Completing the square for Li₂He₂H¹⁰⁺ as a piece of the triangular lattice

Nuclei 1–5, of charges 3, 3, 2, 1, 2, are fixed in the xy plane at (0,1), (0,3), (1,0), (1,2) and (1,4), with x in units of 0.3 and y in units of 0.3√3. An electron in ℝ³, at distances r₁, …, r₅ from them, has H = −½Δ − 3/r₁ − 3/r₂ − 2/r₃ − 1/r₄ − 2/r₅ in atomic units. We bound its ground energy E from below by an inequality that holds point by point.

Bounds are rounded outwards (lower ones down, upper ones up). Gaps, and the percentages of them closed, come from the printed numbers.

For any real vector field F, ‖∇ψ + Fψ‖² ≥ 0 shows that E is at least the infimum of W = V + ½div F − ½|F|², V being H's potential. With unit vectors uᵢ pointing away from the nuclei, div uᵢ = 2/rᵢ. So F = 3u₁ + 3u₂ + 2u₃ + u₄ + 2u₅ cancels V exactly, but reaches |F| = 11 far away and proves only E ≥ −60.5.

The point group C₂v makes the sites within {1,2} and {3,5} equivalent. The distances are
site | to 1 | to 2 | to 3 | to 4 | to 5
1 | 0 | 1.04 | 0.6 | 0.6 | 1.59
3 | 0.6 | 1.59 | 0 | 1.04 | 2.08
4 | 0.6 | 0.6 | 1.04 | 0 | 1.04

Keep those cusps but let F = Σ fᵢuᵢ weaken with tᵢ = rᵢ/(rᵢ + 0.8). Then V + ½div F = Σ [(fᵢ − Zᵢ)/rᵢ + ½uᵢ·∇fᵢ], Zᵢ being the charges. Tuning the coefficients, and then searching among round ones nearby, gives
f₁ = 3 − 6t₁ − 5t₁² + 3.5t₁t₂ + 3.5t₁t₃ + 4.5t₁t₄ + t₁t₅,
f₃ = 2 − 3t₃² + t₃t₁ − 1.5t₃t₂ − 0.5t₃t₄ + 0.5t₃t₅,
f₄ = 1 − 4.5t₄ − 4t₄² + 2t₄(t₁+t₂) + t₄(t₃+t₅),
and the others by symmetry. Far away every t is 1, so Σ fᵢ = 2×4.5 + 2×(−1.5) + (−1.5) = 4.5 and W = −10.125. At some nearer points, in floating point, with W from the two rounded columns before it:
point | all tᵢ | all fᵢ | V + ½div F | ½F² | W
centroid | 0.41 0.41 0.57 0.13 0.57 | 1.58 1.58 1.04 0.71 1.04 | −14.349 | 0.004 | −14.353
midway 1–4 | 0.27 0.50 0.50 0.27 0.62 | 2.45 1.19 1.11 0.20 0.97 | −12.798 | 0.933 | −13.731
midway 1–3 | 0.27 0.62 0.27 0.50 0.70 | 2.65 1.01 1.62 −0.86 0.62 | −9.612 | 1.654 | −11.266
midway 1–2 | 0.39 0.39 0.57 0.27 0.57 | 1.91 1.91 0.98 0.22 0.98 | −12.849 | 0.291 | −13.140
midway 3–4 | 0.27 0.57 0.39 0.39 0.66 | 2.58 1.02 1.36 −0.31 0.80 | −10.644 | 4.106 | −14.750
At a nucleus W stays finite, but can depend on the direction of approach: −13.90 ± 1.11 at 1, −12.26 ± 2.65 at 3 and −14.99 ± 0.04 at 4. The lowest value that a search finds is −15.34, at the distances 0.26, 1.1, 0.66, 0.65, 1.6 from the nuclei. Points prove nothing between them, so interval arithmetic covers space, up to symmetry, with about 30000 boxes, and proves W ≥ −15.4 in all of them and beyond. Hence E ≥ −15.4.

W is concave in the coefficients, so tuning them is a convex problem. The proved floors below come from unrounded coefficients, tuned with a penalty on their size and a margin far away to spare boxes; the last column is the optimum without those, on sample points and uncertified. If ten million boxes give no proof, the penalty is raised, and the table counts only the last try. Gaps are measured from the top of −14.242 ≤ E ≤ −14.207, which 14 Sturmian shells give in 3.4 s.
terms in fᵢ | coefficients | E ≥ | gap/(−E) | boxes | time | optimum
tᵢ | 3 | −19.3 | 36% | 9000 | 0.8 s | −19.2
up to tᵢ² | 6 | −17.3 | 22% | 10000 | 0.2 s | −17.2
up to tᵢ⁴ | 12 | −16.2 | 14% | 70000 | 0.5 s | −15.9
up to tᵢ², tᵢtⱼ | 16 | −14.71 | 3.5% | 1000000 | 4.9 s | −14.70
up to tᵢ³, tᵢtⱼ | 19 | −14.51 | 2.1% | 3000000 | 10 s | −14.50
up to tᵢ⁴, tᵢtⱼ, tᵢ²tⱼ, tᵢtⱼ² | 42 | −14.39 | 1.3% | 4000000 | 13 s | −14.28

From the optimum −17.2, two more powers of tᵢ close 43% of the gap, and the products tᵢtⱼ instead close 84%. Leaving out one product and its symmetric partners lowers the optimum −14.70 to −15.05 for t₁t₂ (1.04 apart), −14.94 for t₁t₃ (0.6 apart), −14.89 for t₁t₄ (0.6 apart) and −14.84 for t₁t₅ (1.59 apart), but widens the fourth row's optimal gap by under a fifth for t₃t₄ (1.04 apart) or t₃t₅ (2.08 apart).